A particle in a dodecomino

A B C · ·
D E F G ·
H I J K L

A to L are unit squares. Bound the lowest eigenvalue λ of the continuum −∇² in the lettered region, with ψ = 0 on its walls. Where is the coarse lower bound's slack?

Bounds are rounded outwards (lower ones down, upper ones up). Gaps come from the printed bounds.

Enlarging the region lowers λ, so the enclosing 5×3 box gives λ ≥ π²(1/25 + 1/9) ≥ 1.491. Rounding it into a disc of the same area 12 also lowers it (Faber–Krahn), so λ ≥ 2.4048²π/12 ≥ 1.514. Along a wall-to-wall chord of length ℓ, the kinetic energy is at least π²/ℓ² per unit probability. Summed over the axis-parallel chords through a point, 1/ℓ² is 1/25 + 1/9 = 34/225 in H, I and J; 1/16 + 1/9 = 25/144 in D, E and F; 1/9 + 1/9 = 2/9 in A, B and C; 1/25 + 1/4 = 29/100 in K; 1/16 + 1/4 = 5/16 in G; 1/25 + 1 = 26/25 in L. So λ ≥ 34π²/225 ≥ 1.491.

The inscribed 3×3 rectangle ABCDEFHIJ gives λ ≤ 2π²/9 ≤ 2.194. A better trial state mixes the normalized ground states of two rectangles, each extended by zero: u₁ on ABCDEFHIJ (3×3, level 2.194) and u₂ on DEFGHIJK (4×2, level 3.085). Where they overlap, (∫uᵢuⱼ, ∫∇uᵢ·∇uⱼ) is (0.722, 1.24) for u₁u₂. These are rounded to the safe side, and ψ = 10u₁ + 3u₂ has ∫ψ² ≥ 152.32 and ∫|∇ψ|² ≤ 321.565, so λ ≤ 2.112.

Hersch's method gives each shared edge its own number p, and adds p∫ψ² over that edge to the energy on one side and −p∫ψ² on the other, which changes nothing in total. Each square then separates into intervals with these Robin coefficients at their ends (∞ at walls), and λ is at least the lowest square's level. The table gives each interval's two coefficients and its ground state, with rounded constants and coordinates measured within the square, and adds up the exact levels, each rounded down.

square | x ends: ground state | y ends: ground state | level ≥
A | (∞, −0.71): sin(0.906x) | (−0.61, ∞): sin(1.04(1−y)) | 0.821 + 1.082 = 1.903
B | (0.71, 0.24): cos(0.916x − 0.66) | (−0.62, ∞): sin(1.03(1−y)) | 0.838 + 1.057 = 1.895
C | (−0.24, ∞): sin(1.40(1−x)) | (−1.02, ∞): sinh(0.245(1−y)) | 1.963 − 0.061 = 1.902
D | (∞, −0.72): sin(0.891x) | (0.6, 0.61): cos(1.05y − 0.52) | 0.794 + 1.097 = 1.891
E | (0.72, 0.2): cos(0.896x − 0.68) | (0.57, 0.62): cos(1.04y − 0.50) | 0.803 + 1.080 = 1.883
F | (−0.2, 1.31): sin(0.782(1−x) + 0.54) | (0.47, 1.02): cos(1.13y − 0.39) | 0.611 + 1.274 = 1.885
G | (−1.31, ∞): sinh(0.995(1−x)) | (0.23, ∞): sin(1.70(1−y)) | −0.990 + 2.906 = 1.916
H | (∞, −0.72): sin(0.891x) | (∞, −0.6): sin(1.05y) | 0.794 + 1.108 = 1.902
I | (0.72, 0.12): cos(0.846x − 0.71) | (∞, −0.57): sin(1.09y) | 0.715 + 1.184 = 1.899
J | (−0.12, 0.78): cos(0.679x + 0.17) | (∞, −0.47): sin(1.20y) | 0.461 + 1.431 = 1.892
K | (−0.78, 2.84): sinh(0.304(1−x) + 0.11) | (∞, −0.23): sin(1.41y) | −0.093 + 1.985 = 1.892
L | (−2.84, ∞): sinh(2.82(1−x)) | (∞, ∞): sin(πy) | −7.952 + 9.869 = 1.917

Hence λ ≥ 1.883, set by E. Subdividing tightens this. Each row below uses the optimal p on its grid for the lower bound, and Rayleigh–Ritz with piecewise biquadratic functions for the upper one. Graded parts grow as 1:3:5:… from both ends.

parts per side | numbers p | functions | lower | upper | gap/upper | time
1 | 16 | 33 | 1.891 | 1.955 | 3.3% | 8 ms
2 equal | 80 | 161 | 1.915 | 1.947 | 1.6% | 20 ms
4 equal | 352 | 705 | 1.929 | 1.944 | 0.77% | 40 ms
8 equal | 1472 | 2945 | 1.9367 | 1.9430 | 0.32% | 0.1 s
8 graded | 1472 | 2945 | 1.9391 | 1.9425 | 0.18% | 0.1 s
16 graded | 6016 | 12033 | 1.94137 | 1.94230 | 0.048% | 0.7 s

The certificate's 1.883 closes 86% of the gap between Faber–Krahn's 1.514 and the upper bound 1.94230.

With undivided squares, the best p makes all 12 levels equal, and their Lagrange multipliers act as probabilities. On the best trial state the 12 inequalities have a total slack of 1.94230 − 1.891 ≈ 0.051. The shares, uncertified, are:

square | multiplier | trial probability | slack
E | 29.7% | 31.1% | 1.7%
F | 21.1% | 19.6% | 67.0%
I | 9.9% | 10.6% | 0.2%
B | 9.3% | 9.3% | 1.2%
J | 8.5% | 8.2% | 2.1%
D | 7.5% | 8.2% | 0.1%
C | 4.4% | 4.1% | 9.1%
H | 2.4% | 2.7% | <0.1%
A | 2.4% | 2.6% | <0.1%
G | 2.6% | 2.0% | 10.9%
K | 2.1% | 1.6% | 7.0%
L | 0.1% | <0.1% | 0.7%